Two-sided bounds on the ionization energies of piperidine

Piperidine, C₅H₁₁N, has the SMILES C1CCNCC1, whose order numbers its heavy atoms. The conformer taken has these (x, y, z) in Å and their images under x → −x: C1 (0, 0.14, −1.38), C2 (1.26, −0.30, −0.63), C3 (1.21, 0.17, 0.83), N4 (0, −0.34, 1.47), H on C1 (0, −0.26, −2.40), H on C1 (0, 1.24, −1.48), H on C2 (1.34, −1.39, −0.64), H on C2 (2.16, 0.10, −1.12), H on C3 (2.08, −0.20, 1.38), H on C3 (1.27, 1.28, 0.85), H on N4 (0, −0.09, 2.45). Ĥ is the Coulomb Hamiltonian of 8 electrons (40 more are frozen) in 7 orbitals: 13a′² 9a″² 14a′² 15a′² of Hartree–Fock (RHF) in cc-pVDZ, and the span of their 3 most occupied MP2 natural virtuals. Its rounded integrals define a finite-basis problem, not the continuum one. Energies are in eV, with totals counted from E(RHF) = −250.208 Eh. The Fock levels are 13a′ −12.58 (49% on H), 9a″ −11.97 (28% on H), 14a′ −11.92 (27% on H), 15a′ −9.85 (69% on N4), 10a″ 16.82 (48% on C1), 16a′ 16.92 (47% on C1) and 17a′ 24.26. Percentages are uncertified weights of orbitals on atoms (all H together) and, below, of vectors in excitations i → a of the RHF determinant (only the largest are listed).

ψ is the lowest of 260 ¹A′ states (in Cs). Bound the vertical ionization energies I₁ ≤ I₂ ≤ …, counted within each symmetry, to ²A′ and ²A″ states of C₅H₁₁N⁺ in the same orbitals, with trial spaces of up to n + 1 holes and n particles (1h, 2h1p, …) and sharp floors under higher levels. Bounds are rounded outwards. Widths are taken from the printed bounds; other table entries, intermediate steps and diagnostics use unrounded values.

As exceptions, the intervals for I + ε and comparisons between bounds come from the printed numbers. In the tables, the Ritz value θ₁ is an upper bound, and so is rounded up.

A converged Temple bound fixes ψ's energy at −0.3256. Counted from there, Ritz values θ_j are upper bounds on I_j. Let W be the Gram matrix of their residuals, with W₁₁ = σ₁². Let β_m be level m + 1, rounded down after an untimed diagonalization and proved by a Cholesky factorization, so that I_(m+1) ≥ β_m. If θ_m < β_m, the eigenvalues of the m×m matrix θ_j δ_jk − W_jk/√((β_m − θ_j)(β_m − θ_k)) are lower bounds on I₁ to I_m (Lehmann; Temple for m = 1).

²A′ has 404 states, beginning with 98% 15a′ hole, 99% 14a′ hole, 99% 13a′ hole and 84% 13a′ 15a′ → 16a′, and β₁ = 11.86, β₂ = 12.55 and β₃ = 28.99. The bare 15a′ hole has θ = 9.848 + 0.326, and 66% of its variance is from 2h1p terms; its largest part is 56% 15a′² → 17a′. At 3h2p, θ₁ = 9.503, θ₂ = 11.866, W₁₁ = 0.3924, W₂₂ = 0.1734 and |W₁₂| = 0.03622. Temple gives I₁ ≥ 9.503 − 0.3924/(11.86 − 9.503) ≈ 9.33. For m = 2 the diagonal is 9.503 − 0.3924/3.047 = 9.37 and 11.866 − 0.1734/0.684 = 11.61, and the coupling 0.03622/√(3.047×0.684) = 0.0251, so I₁ ≥ 9.37 and I₂ ≥ 11.61.
space | size | ms | θ₁ | σ₁ | I₁ ≥ (m = 1) | I₁ ≥ (m = 2) | I₁ ≥ (m = 3) | I₂ without β₁ | I₃ without β₂
1h | 3 | 0.5 | 10.18 | 4.52 | −1.95 | −40.60 | 9.08 | [11.26, 12.25] | [12.01, 12.91]
2h1p | 29 | 0.4 | 9.64 | 2.52 | 6.77 | −27.45 | 9.30 | [11.29, 12.18] | [12.03, 12.83]
3h2p | 127 | 0.9 | 9.503 | 0.626 | 9.336 | 9.373 | 9.482 | [11.856, 11.867] | [12.5491, 12.5569]
4h3p | 277 | 3 | 9.4974 | 0.125 | 9.4906 | 9.4921 | 9.4965 | [11.8593, 11.8653] | [12.5520, 12.5559]
5h4p | 375 | 6 | 9.4972 | 0.0213 | 9.4969 | 9.4970 | 9.4971 | [11.8641, 11.8642] | [12.5551, 12.5553]
At 1h, m = 3 is 11 times as tight as Temple. At 2h1p, m = 2 is 13 times looser than Temple.

²A″ has 380 states, beginning with 99% 9a″ hole, 87% 13a′ 15a′ → 10a″, 90% 13a′ 15a′ → 10a″ and 37% 14a′ 15a′ → 10a″, and β₁ = 29.18, β₂ = 29.84 and β₃ = 30.60. The bare 9a″ hole has θ = 11.975 + 0.326, and 10% of its variance is from 2h1p terms; its largest part is 58% 9a″ 15a′² → 17a′². At 2h1p, Temple gives I₁ ≥ 12.240 − 3.581²/(29.18 − 12.240) ≈ 11.48.
space | size | ms | θ₁ | σ₁ | I₁ ≥ (m = 1) | I₁ ≥ (m = 2) | I₁ ≥ (m = 3)
1h | 1 | 0.3 | 12.31 | 3.77 | 11.45 | – | –
2h1p | 23 | 0.5 | 12.24 | 3.58 | 11.48 | – | −104
3h2p | 117 | 1 | 11.9730 | 0.331 | 11.9666 | 11.9668 | 11.9670
4h3p | 263 | 3 | 11.9723 | 0.243 | 11.9688 | 11.9689 | 11.9690
5h4p | 357 | 6 | 11.9717 | 0.00963 | 11.9716 | 11.9716 | 11.9716
At 2h1p, m = 3 is 150 times looser than Temple.

The best bounds, including those from β, compare with Koopmans' theorem (ε is the Fock level, as rounded) as follows, for the distinct tabulated levels enclosed to within 2 eV:
state | largest part | I | width/I | Koopmans' −ε | I + ε
1 ²A′ | 98% 15a′ hole | [9.4971, 9.4972] | 0.0011% | 9.85 | [−0.3529, −0.3528]
2 ²A′ | 99% 14a′ hole | [11.8641, 11.8642] | 0.00084% | 11.92 | [−0.0559, −0.0558]
1 ²A″ | 99% 9a″ hole | [11.9716, 11.9717] | 0.00084% | 11.97 | [0.0016, 0.0017]
3 ²A′ | 99% 13a′ hole | [12.5551, 12.5553] | 0.0016% | 12.58 | [−0.0249, −0.0247]